Heat-bath dynamics of sequences of 4 letters with forbidden neighbours

Each site of an infinite chain holds one of a, b, c, d. There may be no string cc, db, dc or dd. All allowed configurations have equal weight. At rate 1 each site is redrawn given all the others. Bound the generator's gap Δ in equilibrium.

All bounds are rounded outwards (lower ones down, upper ones up). The percentage width comes from the printed bounds, as does the percentage after “at least”, which is rounded down.

Minus the generator is H = Σhᵢ, with projectors hᵢ = 1 − (conditional average over site i). In each context, with a dot for that site, the odds of a:b:c:d are
1:1:1:1 in a·a b·a
1:1:1:0 in a·b a·d b·b b·d
1:1:0:0 in a·c b·c c·b c·c c·d
1:1:0:1 in c·a
Elsewhere its value is forced.
The moves connect all fillings of 2 or more sites, so only constants are invariant.

Path coupling gives Δ ≥ κ if a one-site difference between two copies always heals faster, by κ, than it spreads. The same update rule extends to forbidden configurations, so the copies may pass through those. The difference heals at rate 1, and spreads at the total variation by which it shifts a neighbour's law. When the site beyond is a, b, c, d, that is:
difference | left | right | worst total
a/b | 1/4, 1/4, 1/3, 0 | 0, 0, 0, 0 | 1/3
a/c | 1/2, 1/2, 1/3, 0 | 1/4, 1/3, 0, 1/3 | 5/6
a/d | 1/4, 1/4, 1/3, 0 | 3/4, 2/3, 1/2, 2/3 | 13/12
b/c | 1/3, 1/3, 0, 0 | 1/4, 1/3, 0, 1/3 | 2/3
b/d | 0, 0, 0, 0 | 3/4, 2/3, 1/2, 2/3 | 3/4
c/d | 1/3, 1/3, 0, 0 | 2/3, 1/2, 1/2, 1/2 | 1
So κ = 1 − 13/12 = −1/12, which fails.

On 2 free sites (in parentheses) between fixed ones, the slowest blocks of H are
a(12 fillings, from aa)a (and 1 more with this spectrum): characteristic polynomial x(x − 1)²(x − 2)⁵(72x⁴ − 288x³ + 413x² − 250x + 54), eigenvalues 0, 0.563, 0.731, 1 (×2), 1.27, …
c(aa,ab,ac,ad,ba,bb,bc,bd,da)a: [[17,−3,−3,−3,−4,0,0,0,−4], [−3,15,−3,−3,0,−6,0,0,0], [−3,−3,15,−3,0,0,−6,0,0], [−3,−3,−3,15,0,0,0,−6,0], [−4,0,0,0,17,−3,−3,−3,−4], [0,−6,0,0,−3,15,−3,−3,0], [0,0,−6,0,−3,−3,15,−3,0], [0,0,0,−6,−3,−3,−3,15,0], [−4,0,0,0,−4,0,0,0,8]]/12, eigenvalues 0, 1/2, 1 (×3), 3/2, 2 (×3)
c(aa,ab,ac,ba,bb,bc,da)b (and 1 more with this spectrum): [[8,−2,−2,−2,0,0,−2], [−2,7,−2,0,−3,0,0], [−2,−2,7,0,0,−3,0], [−2,0,0,8,−2,−2,−2], [0,−3,0,−2,7,−2,0], [0,0,−3,−2,−2,7,0], [−2,0,0,−2,0,0,4]]/6, characteristic polynomial x(x − 1)²(x − 2)²(9x² − 18x + 7), eigenvalues 0, (3 − √2)/3, 1 (×2), (3 + √2)/3, 2 (×2)

A short certificate, checked exactly, is M = 0.65{h₁,h₂} + 0.35{h₂,h₃} + {h₁,h₃} + ΣᵢΣ_P aᵢ(P) Pᵢ ≥ 0, where h = ΣP, with one projector P for each context:
context | a₁, a₂, a₃ | 1 − Σa
a·a | 0.27, 0.26, 0.12 | 0.35
a·b, b·b | 0.05, 0.5, 0.1 | 0.35
a·c | −0.25, 0.9, 0 | 0.35
a·d, b·d | 0.15, 0.4, 0.1 | 0.35
b·a | 0.27, 0.25, 0.13 | 0.35
b·c | −0.2, 0.8, 0.05 | 0.35
c·a | 0.3, 0.27, 0.08 | 0.35
c·b | −0.2, 0.5, 0.35 | 0.35
c·c | 0.1, 0.2, 0.35 | 0.35
c·d | −0.12, 0.48, 0.29 | 0.35
The anticommutators have total weight 1 at each distance up to 2, as in H², and farther terms commute and have products ≥ 0. So the translates of M add up to at most H² − 0.35H, and Δ ≥ 0.35.

The transfer matrix on a, b, c, d is [[1,1,1,1], [1,1,1,1], [1,1,0,1], [1,0,0,0]]. From x(x³ − 2x² − 3x − 1) = 0 its top eigenvalue is 3.080, with left vector (1, 0.7549, 0.5698, 0.7549) and right (1, 1, 0.7549, 0.3247). Unrounded, these give P(aa) = 0.1336, P(ab) = 0.1336, P(ac) = 0.1009, P(ad) = 0.0434, P(ba) = 0.1009, P(bb) = 0.1009, P(bc) = 0.0761, P(bd) = 0.0328, P(ca) = 0.0761, P(cb) = 0.0761, P(cd) = 0.0247, P(da) = 0.1009.

Upper bounds. A test function Σₓe^(ikx)uₓ gives Δ ≤ f/S, its Dirichlet form over its variance, per site. Below, [w] is 1 where the string w occurs and 0 elsewhere. For u = [a] − [d] at k = π, f sums probability × rate × |change|² over one direction of each move that contributes: (b→a)c 0.0761 × 1/2 × 1; (c→a)a 0.0761 × 1/4 × 1; (c→a)b 0.0761 × 1/3 × 1; (c→a)d 0.0247 × 1/3 × 1; a(b→a)a 0.0434 × 1/4 × 1; a(b→a)b 0.0434 × 1/3 × 1; a(b→a)d 0.0141 × 1/3 × 1; a(d→a) 0.0434 × 1/4 × 4; a(d→b) 0.0434 × 1/4 × 1; a(d→c) 0.0434 × 1/4 × 1; b(b→a)a 0.0328 × 1/4 × 1; b(b→a)b 0.0328 × 1/3 × 1; b(b→a)d 0.0106 × 1/3 × 1; b(d→a) 0.0328 × 1/4 × 4; b(d→b) 0.0328 × 1/4 × 1; b(d→c) 0.0328 × 1/4 × 1; c(b→a)a 0.0247 × 1/3 × 1; c(b→a)b 0.0247 × 1/2 × 1; c(b→a)d 0.00803 × 1/2 × 1; c(d→a) 0.0247 × 1/3 × 4; c(d→b) 0.0247 × 1/3 × 1. S is the Fourier sum of the covariances at all distances, and both come from unrounded values. The best few distinct bounds from each length of string, with k the best multiple of π/2 or π/3 for each u:
u | mean | covariance at distance 0, 1, … | k | S | f | Δ ≤
[a] | 0.411 | 0.242, −0.0357, 0.00423 | π | 0.322 | 0.195 | 0.606
[c] | 0.177 | 0.146, −0.0313, 0.00600 | π | 0.2227 | 0.1244 | 0.559
[a] − [c] | 0.234 | 0.534, −0.0984, 0.0162 | π | 0.768 | 0.425 | 0.554
[a] − [d] | 0.311 | 0.416, −0.107, 0.0127 | π | 0.656 | 0.323 | 0.493
[ac] | 0.101 | 0.0907, −0.0102, 0.000461 | π | 0.11137 | 0.10893 | 0.979
[da] | 0.101 | 0.0907, −0.0102, 0.000461 | π | 0.1114 | 0.07359 | 0.661
Optimizing u on 2, 3, 4, 5 sites (8, 25, 77, 237 parameters, 0.3 s) gives Δ ≤ 0.4488, 0.441009, 0.440961, 0.440960 at k = π.

Lower bounds. Let εₘ be the least nonzero level of m consecutive terms with the worst fixed boundary. Terms more than 1 apart commute, so their products are ≥ 0, and ‖h‖ ≤ 1. Squaring the block and adding its translates, as Knabe did, then gives Δ ≥ (mεₘ − 1)/(m − 1). Gosset and Mozgunov's weights j(m + 1 − j) on the terms give (35/32)(ε₅ − 1/7) at m = 5. More flexibly, a semidefinite program makes Σᵢⱼhᵢhⱼ/(m − |i − j|) − γΣhᵢ/m + Y⊗1 − 1⊗Y ≥ 0 on the block, where Y acts on the excited states of m − 1 terms, within each class of strings that they connect. Over all translates Y cancels and only distant products are missing, so H² ≥ γH and Δ ≥ γ.
m | largest matrix | εₘ ≥ | that boundary | Knabe | Gosset–Mozgunov | unknowns in Y | γ | seconds
2 | 12 | 1/2 | c…a | none | none | 32 | 0.321 | 0.09
3 | 37 | 0.4695 | c…b | 0.204 | 0.235 | 419 | 0.4382 | 0.2
4 | 114 | 0.4586 | c…b | 0.278 | 0.307 | 4341 | 0.440924 | 16
5 | 351 | 0.4526 | c…b | 0.315 | 0.338 | – | not run | 0.4

What mattered at m = 3. Each version of that inequality is limited by a worst block state (uncertified), whose products at distance 0, 1, … add up to about the best γ, in units of its energy. With Y = 0 it has 32, 51, 17% of its energy on successive terms (averaged over degenerate states), whereas Y forces equal shares.
version | % of its energy in the leading contexts | products by distance | γ
Y = 0 | c·a: 32, a·a: 15, b·a: 15, a·b: 11, the rest: 27 | 1.000, −0.797, 0.010 | 0.212
no products beyond distance 1 | b·a: 25, a·a: 23, b·b: 16, a·b: 15, the rest: 21 | 1.000, −0.644 | 0.356
full | a·a: 26, b·a: 23, a·b: 14, b·b: 13, the rest: 24 | 1.000, −0.581, 0.019 | 0.4382

So 0.440924 ≤ Δ ≤ 0.440960, a width of 0.0082% of the upper bound. The level ε₅ exceeds Δ by at least 2.6%.